What an optimal T2′ certificate looks like

Example 1: methanethiol with its H3–C–S–H6 dihedral at 180°, in 6-31G

Methanethiol (CH₄S, SMILES CS), turned about its C–S bond so that the dihedral H3–C–S–H6 is 180° (from 61°). Its nuclei are fixed at these points, in Å:
C 0.053 0.062 −1.155
S 0.051 −0.039 0.664
H3 1.075 0.076 −1.52
H4 −0.444 0.993 −1.409
H5 −0.496 −0.778 −1.569
H6 −1.273 −0.039 0.806
We keep 14 electrons in 24 localized RHF/6-31G orbitals, and freeze 12 core electrons. Filled in Hartree–Fock: 1 = σ(C–S), 2 = σ(C–H3), 3 = σ(C–H4), 4 = σ(C–H5), 5 = sp(S), 6 = p(S), 7 = σ(S–H6). Empty: 8 = σ*(C–S), 9 = σ*(C–H3), 10 = σ*(C–H4), 11 = σ*(C–H5), 12 = σ*(S–H6). Outer (empty, and beyond the valence shells): 13–16 = s, px, py, pz on C; 17–20 = s, px, py, pz on S; 21 = s on H3; 22 = s on H4; 23 = s on H5; 24 = s on H6.

H is the Hamiltonian in these orbitals, defined by its integrals rounded to doubles, and E₀ is its lowest singlet energy, in this finite basis and not the continuum. Energies are in millihartree, measured from the Hartree–Fock energy, rounded to −437.64475 hartree. Hartree–Fock means the solution that our iterations reach, which need not be the lowest. Bounds are proved, rounding errors included, and other numbers are only computed. The bounds are rounded outwards, and the windows between them come from the printed numbers. A solve can stop short of its optimum, usually by under 0.1 millihartree, so two solves of the same program can differ slightly.

A lower bound L comes from a semidefinite program that writes H − L as a sum of squares, plus terms that vanish at this electron number and spin. The P, Q and G conditions supply the squares O†O in which O is a sum of terms a_p a_q (P), of terms a†_p a†_q (Q), or of terms a†_p a_q and a constant (G). The T2′ condition supplies (C + u)†(C + u) + (C + v)(C + v)†, whose three-body parts cancel. Here C is a sum of cubic terms a†_p a_q a_r, and u and v are sums of single annihilators. We use the doublet part of T2′, in which C has spin ½ and is a sum of terms E_pq a_r, where E_pq = a†_p↑ a_q↑ + a†_p↓ a_q↓. The dual program minimizes the energy over one- and two-electron density matrices that give the vanishing terms a zero mean and no allowed square a negative one. No real state need have these relaxed density matrices. A square's mean is a quadratic form in its coefficients, so each condition says that this form's matrix has no negative eigenvalue. To write it, we normal-order the terms with respect to Hartree–Fock, and count distinct products of spin-orbital operators as orthonormal.

An upper bound comes from a trial state, for which we try two or more choices of orbitals and starting point, suggested by a rough solve with T2′, and keep the most promising. Apart from the bound, we compute the state's second-order perturbation correction, from a random sample of its terms if there are too many to sum. After the rough solve, each solve starts near the trial state's density matrices or from an earlier solution, so a relaxed value that hardly affects the lower bound can stay too close to the trial state's.

A selected-CI trial state of about 1 million determinants in localized orbitals gives E₀ ≤ −177.3, and second-order perturbation theory would lower its energy by 0.63. P, Q and G give E₀ ≥ −229.0, so the window between the bounds is 51.7 wide. Adding T2′ gives E₀ ≥ −179.2, a window of 1.9.

Where the energy is. The pair energy of two occupied orbitals is the mean of the terms of H that move an electron from each into the empty orbitals.
pair (a selection) | in the trial state | relaxed, with P, Q and G | relaxed, with T2′ too
1,1: σ(C–S), σ(C–S) | −14.3 | −17.9 | −14.5
1,2: σ(C–S), σ(C–H3) | −7.3 | −9.6 | −7.4
1,3: σ(C–S), σ(C–H4) | −7.3 | −9.4 | −7.4
1,4: σ(C–S), σ(C–H5) | −7.2 | −9.3 | −7.3
1,5: σ(C–S), sp(S) | −4.5 | −6.4 | −4.6
1,6: σ(C–S), p(S) | −5.2 | −7.2 | −5.3
2,2: σ(C–H3), σ(C–H3) | −18.3 | −23.2 | −18.4
2,3: σ(C–H3), σ(C–H4) | −7.2 | −9.4 | −7.3
5,5: sp(S), sp(S) | −6.9 | −10.8 | −7.0
5,6: sp(S), p(S) | −5.2 | −7.6 | −5.3
6,6: p(S), p(S) | −5.2 | −6.9 | −5.3
7,7: σ(S–H6), σ(S–H6) | −17.4 | −20.1 | −17.5

Where the slack is. The certificate isn't unique, since a conserved quantity such as N̂ times an annihilator can be moved between C and u and v. We move all of those out of C, which makes its coefficients traceless. A block's weight is the sum of its squared coefficients, its rank counts its orthogonal squares that weigh over 1 millihartree, and its slack is the mean of its squares in the trial state. The slacks add up to the window, apart from rounding. A spin multiplet of squares counts once in the rank, and in full in the weight. With T2′, the ranks can depend on how many squares our solver starts with, and need not be what the optimum requires. With P, Q and G alone:
block | rank | weight | slack
singlet P | 147 | 11000 | 5.00
triplet P | 108 | 20000 | 5.78
singlet Q | 19 | 1700 | 3.83
triplet Q | 1 | 130 | 0.34
singlet G | 121 | 22000 | 27.14
triplet G | 73 | 11000 | 9.48
With T2′:
block | rank | weight | slack
singlet P | 65 | 5400 | 0.04
triplet P | 51 | 3700 | 0.01
singlet Q | 3 | 230 | 0.03
triplet Q | 0 | under 1 | 0.00
singlet G | 15 | 1400 | 0.19
triplet G | 10 | 240 | 0.00
T2′ | 26 | 28000 | 1.50

Dressed annihilators. The Hartree–Fock state is annihilated by a_s if s is empty and by a†_s if s is filled. So call a_s the leading term of s, in u if s is empty and in v if it is filled. Let Z be the Gram matrix of the T2′ squares' coefficients, shared equally between the two spins, and let W be its block on the leading terms. Column s of Z W⁻¹ defines a square τ_s with the coefficient 1 on the leading term of s and 0 on the other leading terms. With no repulsion, W could be f − μ on the empty orbitals and μ − f on the filled ones, for the Fock matrix f and a Fermi level μ. The table compares them, for the valence orbitals and one outer orbital of each type. It then gives, in thousandths, the trial state's mean of the leading term's square alone (n_s or 1 − n_s, for one spin), its mean of τ_s, and the mean of τ_s at the relaxed density matrices of P, Q and G, where a negative value is a violation. We start the solver with each W_ss near |f_ss − μ|. We stop it once the bound has settled, so a W_ss that hardly affects the bound can still be well off its optimal value.
orbital (a selection) | f_ss | W_ss | leading term alone | τ_s | τ_s, relaxed
1 σ(C–S) | −681 | 429 | 19.3 | 0.22 | −8.8
2 σ(C–H3) | −692 | 432 | 14.3 | 0.17 | −6.8
3 σ(C–H4) | −691 | 430 | 14.4 | 0.17 | −6.0
4 σ(C–H5) | −693 | 432 | 14.3 | 0.17 | −6.1
5 sp(S) | −655 | 423 | 10.1 | 0.17 | −5.4
6 p(S) | −375 | 155 | 8.6 | 0.19 | 3.0
7 σ(S–H6) | −704 | 474 | 15.3 | 0.11 | −4.8
8 σ*(C–S) | 317 | 165 | 19.6 | 0.24 | −9.6
9 σ*(C–H3) | 610 | 431 | 11.0 | 0.08 | −2.9
10 σ*(C–H4) | 610 | 433 | 11.2 | 0.08 | −3.2
11 σ*(C–H5) | 611 | 435 | 11.2 | 0.09 | −3.3
12 σ*(S–H6) | 369 | 244 | 15.7 | 0.14 | −4.9
13 outer s(C) | 1317 | 1140 | 0.9 | 0.02 | −0.2
14 outer px(C) | 761 | 628 | 2.6 | 0.04 | −1.3
17 outer s(S) | 564 | 462 | 3.8 | 0.04 | −0.8
18 outer px(S) | 534 | 439 | 2.4 | 0.04 | −0.7
21 outer s(H3) | 883 | 719 | 1.3 | 0.02 | 0.0

Off the diagonal:
orbitals (a selection) | f_st | W_st
5,7 (occupied) | −177 | 161
1,5 (occupied) | −165 | 144
1,7 (occupied) | −109 | 93
3,4 (occupied) | −106 | 95
10,22 (empty) | 402 | 340
12,24 (empty) | 315 | 264
8,16 (empty) | −161 | −113
9,14 (empty) | −152 | −111

Double excitations. If the state has the amplitude t on the excitation i↑ j↓ → a↑ b↓, then to first order τ_a needs the term −t E_bj a_i and τ_i the term t E_jb a_a, in order to vanish on it. First-order perturbation theory with the diagonal of f gives t = −(ai|bj)/Δ, where Δ = f_aa + f_bb − f_ii − f_jj. The trial state's counterpart is ⟨a†_a↑ a†_b↓ a_j↓ a_i↑⟩.
i,j → a,b (a selection) | (ai|bj) | Δ | first-order t | trial state | coefficient in τ_a | in τ_i
1,1 → 8,8: σ(C–S), σ(C–S) → σ*(C–S), σ*(C–S) | 130 | 1996 | −0.065 | −0.091 | 0.091 | −0.088
1,2 → 8,9: σ(C–S), σ(C–H3) → σ*(C–S), σ*(C–H3) | 45 | 2300 | −0.020 | −0.022 | 0.023 | −0.021
1,3 → 8,10: σ(C–S), σ(C–H4) → σ*(C–S), σ*(C–H4) | 45 | 2299 | −0.020 | −0.022 | 0.023 | −0.021
1,4 → 8,11: σ(C–S), σ(C–H5) → σ*(C–S), σ*(C–H5) | 44 | 2302 | −0.019 | −0.021 | 0.023 | −0.021
1,5 → 8,8: σ(C–S), sp(S) → σ*(C–S), σ*(C–S) | −12 | 1970 | 0.006 | 0.022 | −0.022 | 0.021
2,2 → 21,21: σ(C–H3), σ(C–H3) → outer s(H3), outer s(H3) | 73 | 3150 | −0.023 | −0.025 | 0.021 | −0.020
3,3 → 10,10: σ(C–H4), σ(C–H4) → σ*(C–H4), σ*(C–H4) | 157 | 2602 | −0.060 | −0.083 | 0.077 | −0.068
3,3 → 22,22: σ(C–H4), σ(C–H4) → outer s(H4), outer s(H4) | 74 | 3158 | −0.023 | −0.026 | 0.023 | −0.020
4,4 → 11,11: σ(C–H5), σ(C–H5) → σ*(C–H5), σ*(C–H5) | 157 | 2608 | −0.060 | −0.082 | 0.076 | −0.067
5,5 → 8,8: sp(S), sp(S) → σ*(C–S), σ*(C–S) | 42 | 1944 | −0.022 | −0.029 | 0.027 | −0.037
5,5 → 12,12: sp(S), sp(S) → σ*(S–H6), σ*(S–H6) | 47 | 2048 | −0.023 | −0.031 | 0.031 | −0.038
5,6 → 17,19: sp(S), p(S) → outer s(S), outer py(S) | 39 | 2149 | −0.018 | −0.022 | 0.023 | −0.014
5,7 → 12,12: sp(S), σ(S–H6) → σ*(S–H6), σ*(S–H6) | −16 | 2097 | 0.008 | 0.026 | −0.026 | 0.026
6,6 → 17,17: p(S), p(S) → outer s(S), outer s(S) | 38 | 1878 | −0.020 | −0.027 | 0.028 | −0.024
6,6 → 19,19: p(S), p(S) → outer py(S), outer py(S) | 66 | 1860 | −0.035 | −0.044 | 0.043 | −0.029
7,6 → 12,19: σ(S–H6), p(S) → σ*(S–H6), outer py(S) | −38 | 2003 | 0.019 | 0.021 | −0.019 | 0.020
7,7 → 12,12: σ(S–H6), σ(S–H6) → σ*(S–H6), σ*(S–H6) | 140 | 2146 | −0.065 | −0.096 | 0.083 | −0.090
7,7 → 24,24: σ(S–H6), σ(S–H6) → outer s(H6), outer s(H6) | 72 | 3268 | −0.022 | −0.023 | 0.020 | −0.018

Other terms. These are the largest coefficients of E_pq a_r in some of the τ_s. Before each we give the integral (sr|pq), to which its product with a†_s contributes.

τ_1, led by σ(C–S):
p,q,r | (sr|pq) | coefficient
5,5,8: sp(S), sp(S), σ*(C–S) | −97 | 0.15
20,20,8: outer pz(S), outer pz(S), σ*(C–S) | −57 | 0.14
6,6,8: p(S), p(S), σ*(C–S) | −79 | 0.13
12,12,8: σ*(S–H6), σ*(S–H6), σ*(C–S) | −68 | 0.13
19,19,8: outer py(S), outer py(S), σ*(C–S) | −58 | 0.13
7,7,8: σ(S–H6), σ(S–H6), σ*(C–S) | −71 | 0.12
17,17,8: outer s(S), outer s(S), σ*(C–S) | −47 | 0.12
16,16,8: outer pz(C), outer pz(C), σ*(C–S) | 97 | −0.11

τ_2, led by σ(C–H3):
p,q,r | (sr|pq) | coefficient
21,9,21: outer s(H3), σ*(C–H3), outer s(H3) | −74 | 0.20
21,21,2: outer s(H3), outer s(H3), σ(C–H3) | 490 | −0.18
21,21,9: outer s(H3), outer s(H3), σ*(C–H3) | −115 | 0.18
9,9,2: σ*(C–H3), σ*(C–H3), σ(C–H3) | 634 | −0.16
21,9,9: outer s(H3), σ*(C–H3), σ*(C–H3) | −34 | 0.15
2,2,2: σ(C–H3), σ(C–H3), σ(C–H3) | 684 | −0.09
9,21,2: σ*(C–H3), outer s(H3), σ(C–H3) | 127 | −0.09
9,9,9: σ*(C–H3), σ*(C–H3), σ*(C–H3) | −21 | 0.07

τ_11, led by σ*(C–H5):
p,q,r | (sr|pq) | coefficient
11,4,4: σ*(C–H5), σ(C–H5), σ(C–H5) | 157 | 0.08
4,4,11: σ(C–H5), σ(C–H5), σ*(C–H5) | 634 | 0.07
23,23,4: outer s(H5), outer s(H5), σ(C–H5) | −115 | −0.06
23,23,11: outer s(H5), outer s(H5), σ*(C–H5) | 491 | 0.05
15,11,11: outer py(C), σ*(C–H5), σ*(C–H5) | 55 | 0.04
11,4,11: σ*(C–H5), σ(C–H5), σ*(C–H5) | −18 | −0.04
4,4,4: σ(C–H5), σ(C–H5), σ(C–H5) | −3 | −0.04
11,11,4: σ*(C–H5), σ*(C–H5), σ(C–H5) | −18 | −0.04

How the squares rebuild H. The term a†_s↑ a†_p↓ a_q↓ a_r↑ has the coefficient (sr|pq) in H. The T2′ squares supply it through products of a cubic term with a single operator from u or v, which can carry any of the four indices, and through products of two cubic terms. Up to rounding, the parts in each row add up to the integral.
integral (a selection) | value | single s | single r | single p | single q | two cubic terms | P | Q and G
(3,10|3,10) | 157 | 28 | 37 | 28 | 37 | −4 | 16 | 15
(3,22|10,22) | −74 | −15 | −21 | 1 | −25 | 3 | −16 | −1
(5,6|5,6) | 82 | 18 | 7 | 18 | 7 | 0 | 0 | 32
(5,6|5,19) | −30 | −7 | −1 | −9 | −12 | 1 | 0 | −2
(5,6|17,19) | 53 | 28 | 10 | 5 | 3 | 7 | 0 | 0
(7,12|7,12) | 140 | 38 | 24 | 38 | 24 | −4 | 7 | 14
(7,24|12,24) | −76 | −14 | −24 | −1 | −23 | 3 | −17 | 0
(9,21|9,21) | 85 | −4 | −27 | −4 | −27 | −7 | 154 | 0
(12,24|12,24) | 88 | 2 | 5 | 2 | 5 | −3 | 78 | 0

Example 2: thiirane with its C1–C2 bond stretched to 2.30 Å, in 6-31G

The definitions and methods carry over from above, with every symbol now referring to this example.

Thiirane (C₂H₄S, SMILES C1CS1, with its heavy atoms numbered from the left), with its C1–C2 bond stretched from 1.48 to 2.30 Å. Its nuclei are fixed at these points, in Å:
C1 0.235 1.126 0.516
C2 −0.235 −1.126 0.516
S 0 0 −0.609
H4 0.447 2.139 0.212
H5 0.195 0.933 1.565
H6 −0.447 −2.139 0.212
H7 −0.195 −0.933 1.565
We keep 18 electrons in 32 localized RHF/6-31G orbitals, and freeze 14 core electrons. Filled in Hartree–Fock: 1 = σ(C1–S), 2 = π(C1–S), 3 = σ(C1–H4), 4 = σ(C1–H5), 5 = σ(C2–S), 6 = π(C2–S), 7 = σ(C2–H6), 8 = σ(C2–H7), 9 = sp(S). Empty: 10 = p(C1) + p(C2) − p(S), 11 = σ*(C1–S), 12 = σ*(C1–H4), 13 = σ*(C1–H5), 14 = σ*(C2–S), 15 = σ*(C2–H6), 16 = σ*(C2–H7). Outer (empty, and beyond the valence shells): 17–20 = s, px, py, pz on C1; 21–24 = s, px, py, pz on C2; 25–28 = s, px, py, pz on S; 29 = s on H4; 30 = s on H5; 31 = s on H6; 32 = s on H7.

Energies are in millihartree, measured from the Hartree–Fock energy, rounded to −475.30210 hartree.

A selected-CI trial state of about 1 million determinants in localized orbitals gives E₀ ≤ −304.9, and second-order perturbation theory would lower its energy by 6.3. P, Q and G give E₀ ≥ −418.9, so the window between the bounds is 114.0 wide. Adding T2′ gives E₀ ≥ −314.9, a window of 10.0.

Where the energy is.
pair (a selection) | in the trial state | relaxed, with P, Q and G | relaxed, with T2′ too
1,2: σ(C1–S), π(C1–S) | −15.3 | −19.9 | −15.7
2,2: π(C1–S), π(C1–S) | −21.5 | −24.6 | −21.7
5,5: σ(C2–S), σ(C2–S) | −10.0 | −15.0 | −10.4
7,7: σ(C2–H6), σ(C2–H6) | −17.7 | −23.7 | −18.1
8,8: σ(C2–H7), σ(C2–H7) | −17.4 | −23.8 | −17.9
9,9: sp(S), sp(S) | −7.1 | −13.1 | −7.6

Where the slack is. With P, Q and G alone:
block | rank | weight | slack
singlet P | 263 | 16000 | 10.76
triplet P | 194 | 25000 | 8.03
singlet Q | 29 | 2400 | 9.05
triplet Q | 7 | 460 | 1.59
singlet G | 218 | 32000 | 63.16
triplet G | 119 | 16000 | 21.32
With T2′:
block | rank | weight | slack
singlet P | 114 | 7600 | 0.16
triplet P | 75 | 4500 | 0.02
singlet Q | 5 | 360 | 0.08
triplet Q | 0 | under 1 | 0.00
singlet G | 26 | 2700 | 1.16
triplet G | 7 | 120 | 0.00
T2′ | 34 | 40000 | 8.39

Dressed annihilators.
orbital (a selection) | f_ss | W_ss | leading term alone | τ_s | τ_s, relaxed
1 σ(C1–S) | −856 | 552 | 14.1 | 0.61 | −11.1
2 π(C1–S) | −374 | 140 | 79.4 | 3.24 | −15.2
3 σ(C1–H4) | −677 | 402 | 13.8 | 0.54 | −8.3
4 σ(C1–H5) | −701 | 418 | 13.9 | 0.58 | −9.9
5 σ(C2–S) | −856 | 552 | 14.1 | 0.61 | −11.1
6 π(C2–S) | −374 | 140 | 79.4 | 3.24 | −15.2
7 σ(C2–H6) | −677 | 402 | 13.8 | 0.54 | −8.3
8 σ(C2–H7) | −701 | 418 | 13.9 | 0.58 | −9.9
9 sp(S) | −684 | 408 | 10.6 | 0.68 | −11.4
10 p(C1) + p(C2) − p(S) | 103 | 49 | 143.6 | 5.32 | −37.0
11 σ*(C1–S) | 461 | 320 | 15.2 | 0.64 | −8.7
12 σ*(C1–H4) | 665 | 497 | 11.0 | 0.32 | −4.2
13 σ*(C1–H5) | 672 | 500 | 10.9 | 0.36 | −4.0
14 σ*(C2–S) | 461 | 320 | 15.2 | 0.64 | −8.7
15 σ*(C2–H6) | 665 | 497 | 11.0 | 0.32 | −4.2
16 σ*(C2–H7) | 672 | 500 | 10.9 | 0.36 | −4.0
17 outer s(C1) | 1158 | 998 | 1.3 | 0.10 | −0.8
18 outer px(C1) | 823 | 652 | 4.7 | 0.23 | −1.8
25 outer s(S) | 479 | 396 | 3.5 | 0.20 | −0.8
26 outer px(S) | 505 | 428 | 3.8 | 0.22 | −0.9
29 outer s(H4) | 873 | 722 | 1.3 | 0.09 | 0.1

Off the diagonal:
orbitals (a selection) | f_st | W_st
1,5 (occupied) | −156 | 138
5,9 (occupied) | −155 | 140
2,6 (occupied) | −129 | 106
5,7 (occupied) | −114 | 99
12,29 (empty) | 408 | 343
13,30 (empty) | 405 | 343
19,23 (empty) | 164 | 159
11,19 (empty) | 130 | 104

Double excitations.
i,j → a,b (a selection) | (ai|bj) | Δ | first-order t | trial state | coefficient in τ_a | in τ_i
1,2 → 10,11: σ(C1–S), π(C1–S) → [p(C1) + p(C2) − p(S)], σ*(C1–S) | 16 | 1794 | −0.009 | −0.018 | 0.018 | −0.016
2,1 → 10,11: π(C1–S), σ(C1–S) → [p(C1) + p(C2) − p(S)], σ*(C1–S) | 84 | 1794 | −0.047 | −0.043 | 0.054 | −0.058
2,2 → 10,10: π(C1–S), π(C1–S) → [p(C1) + p(C2) − p(S)], [p(C1) + p(C2) − p(S)] | 100 | 954 | −0.105 | −0.177 | 0.168 | −0.236
2,2 → 10,22: π(C1–S), π(C1–S) → [p(C1) + p(C2) − p(S)], outer px(C2) | 7 | 1674 | −0.004 | −0.019 | 0.020 | −0.031
2,4 → 10,13: π(C1–S), σ(C1–H5) → [p(C1) + p(C2) − p(S)], σ*(C1–H5) | 38 | 1850 | −0.021 | −0.019 | 0.019 | −0.025
2,6 → 10,10: π(C1–S), π(C2–S) → [p(C1) + p(C2) − p(S)], [p(C1) + p(C2) − p(S)] | −18 | 954 | 0.019 | 0.129 | −0.140 | 0.168
3,2 → 10,12: σ(C1–H4), π(C1–S) → [p(C1) + p(C2) − p(S)], σ*(C1–H4) | 13 | 1819 | −0.007 | −0.017 | 0.016 | −0.015
3,2 → 12,18: σ(C1–H4), π(C1–S) → σ*(C1–H4), outer px(C1) | −48 | 2539 | 0.019 | 0.017 | −0.020 | 0.015
3,3 → 12,12: σ(C1–H4), σ(C1–H4) → σ*(C1–H4), σ*(C1–H4) | 157 | 2684 | −0.058 | −0.079 | 0.068 | −0.064
3,3 → 29,29: σ(C1–H4), σ(C1–H4) → outer s(H4), outer s(H4) | 73 | 3100 | −0.024 | −0.026 | 0.024 | −0.020
4,4 → 13,13: σ(C1–H5), σ(C1–H5) → σ*(C1–H5), σ*(C1–H5) | 157 | 2746 | −0.057 | −0.077 | 0.068 | −0.063
4,4 → 30,30: σ(C1–H5), σ(C1–H5) → outer s(H5), outer s(H5) | 70 | 3232 | −0.022 | −0.024 | 0.023 | −0.019
5,5 → 14,14: σ(C2–S), σ(C2–S) → σ*(C2–S), σ*(C2–S) | 127 | 2634 | −0.048 | −0.059 | 0.058 | −0.059
6,2 → 10,26: π(C2–S), π(C1–S) → [p(C1) + p(C2) − p(S)], outer px(S) | 14 | 1356 | −0.010 | −0.022 | 0.014 | −0.028
6,6 → 22,22: π(C2–S), π(C2–S) → outer px(C2), outer px(C2) | 59 | 2394 | −0.025 | −0.019 | 0.029 | −0.009
6,7 → 10,15: π(C2–S), σ(C2–H6) → [p(C1) + p(C2) − p(S)], σ*(C2–H6) | 38 | 1819 | −0.021 | −0.019 | 0.019 | −0.026
9,9 → 10,10: sp(S), sp(S) → [p(C1) + p(C2) − p(S)], [p(C1) + p(C2) − p(S)] | 37 | 1574 | −0.024 | −0.019 | 0.016 | −0.034
9,9 → 11,11: sp(S), sp(S) → σ*(C1–S), σ*(C1–S) | 41 | 2290 | −0.018 | −0.025 | 0.027 | −0.029
9,9 → 25,25: sp(S), sp(S) → outer s(S), outer s(S) | 40 | 2326 | −0.017 | −0.020 | 0.021 | −0.017
9,9 → 28,28: sp(S), sp(S) → outer pz(S), outer pz(S) | 35 | 2280 | −0.015 | −0.019 | 0.019 | −0.015

Other terms.

τ_8, led by σ(C2–H7):
p,q,r | (sr|pq) | coefficient
32,32,8: outer s(H7), outer s(H7), σ(C2–H7) | 487 | −0.19
16,16,8: σ*(C2–H7), σ*(C2–H7), σ(C2–H7) | 648 | −0.18
32,16,32: outer s(H7), σ*(C2–H7), outer s(H7) | −71 | 0.16
32,32,16: outer s(H7), outer s(H7), σ*(C2–H7) | −110 | 0.16
8,8,8: σ(C2–H7), σ(C2–H7), σ(C2–H7) | 697 | −0.12
32,16,16: outer s(H7), σ*(C2–H7), σ*(C2–H7) | −32 | 0.12
16,32,8: σ*(C2–H7), outer s(H7), σ(C2–H7) | 126 | −0.09
32,8,32: outer s(H7), σ(C2–H7), outer s(H7) | 70 | −0.07

τ_14, led by σ*(C2–S):
p,q,r | (sr|pq) | coefficient
9,9,5: sp(S), sp(S), σ(C2–S) | −89 | −0.08
5,5,14: σ(C2–S), σ(C2–S), σ*(C2–S) | 558 | 0.06
8,8,5: σ(C2–H7), σ(C2–H7), σ(C2–S) | 105 | 0.06
7,7,5: σ(C2–H6), σ(C2–H6), σ(C2–S) | 102 | 0.06
15,15,5: σ*(C2–H6), σ*(C2–H6), σ(C2–S) | 108 | 0.06
14,5,5: σ*(C2–S), σ(C2–S), σ(C2–S) | 127 | 0.06
16,16,5: σ*(C2–H7), σ*(C2–H7), σ(C2–S) | 107 | 0.06
10,6,5: [p(C1) + p(C2) − p(S)], π(C2–S), σ(C2–S) | 84 | 0.06

τ_16, led by σ*(C2–H7):
p,q,r | (sr|pq) | coefficient
8,8,16: σ(C2–H7), σ(C2–H7), σ*(C2–H7) | 648 | 0.09
16,8,8: σ*(C2–H7), σ(C2–H7), σ(C2–H7) | 157 | 0.07
16,16,8: σ*(C2–H7), σ*(C2–H7), σ(C2–H7) | −20 | −0.07
16,8,24: σ*(C2–H7), σ(C2–H7), outer pz(C2) | −51 | −0.06
32,32,16: outer s(H7), outer s(H7), σ*(C2–H7) | 496 | 0.06
16,8,21: σ*(C2–H7), σ(C2–H7), outer s(C2) | −44 | −0.05
24,16,16: outer pz(C2), σ*(C2–H7), σ*(C2–H7) | −52 | −0.05
32,32,8: outer s(H7), outer s(H7), σ(C2–H7) | −110 | −0.05

How the squares rebuild H.
integral (a selection) | value | single s | single r | single p | single q | two cubic terms | P | Q and G
(2,6|2,6) | 34 | 4 | 4 | 4 | 4 | 7 | 0 | 9
(2,6|5,14) | −38 | −1 | −2 | −13 | −9 | −5 | 0 | −8
(3,12|3,12) | 157 | 26 | 38 | 26 | 38 | −6 | 16 | 20
(4,13|4,13) | 157 | 26 | 37 | 26 | 37 | −7 | 16 | 21
(5,6|5,6) | 47 | 12 | 3 | 12 | 3 | 3 | 0 | 14
(5,6|21,22) | 31 | 13 | 5 | 2 | 4 | 5 | 0 | 0
(7,31|15,31) | −72 | −11 | −23 | 1 | −23 | 2 | −18 | −1
(8,32|16,32) | −71 | −12 | −21 | 1 | −23 | 2 | −18 | −1
(12,29|12,29) | 83 | −6 | −13 | −6 | −13 | −7 | 128 | 0
(13,30|13,30) | 84 | −6 | −15 | −6 | −15 | −7 | 133 | 1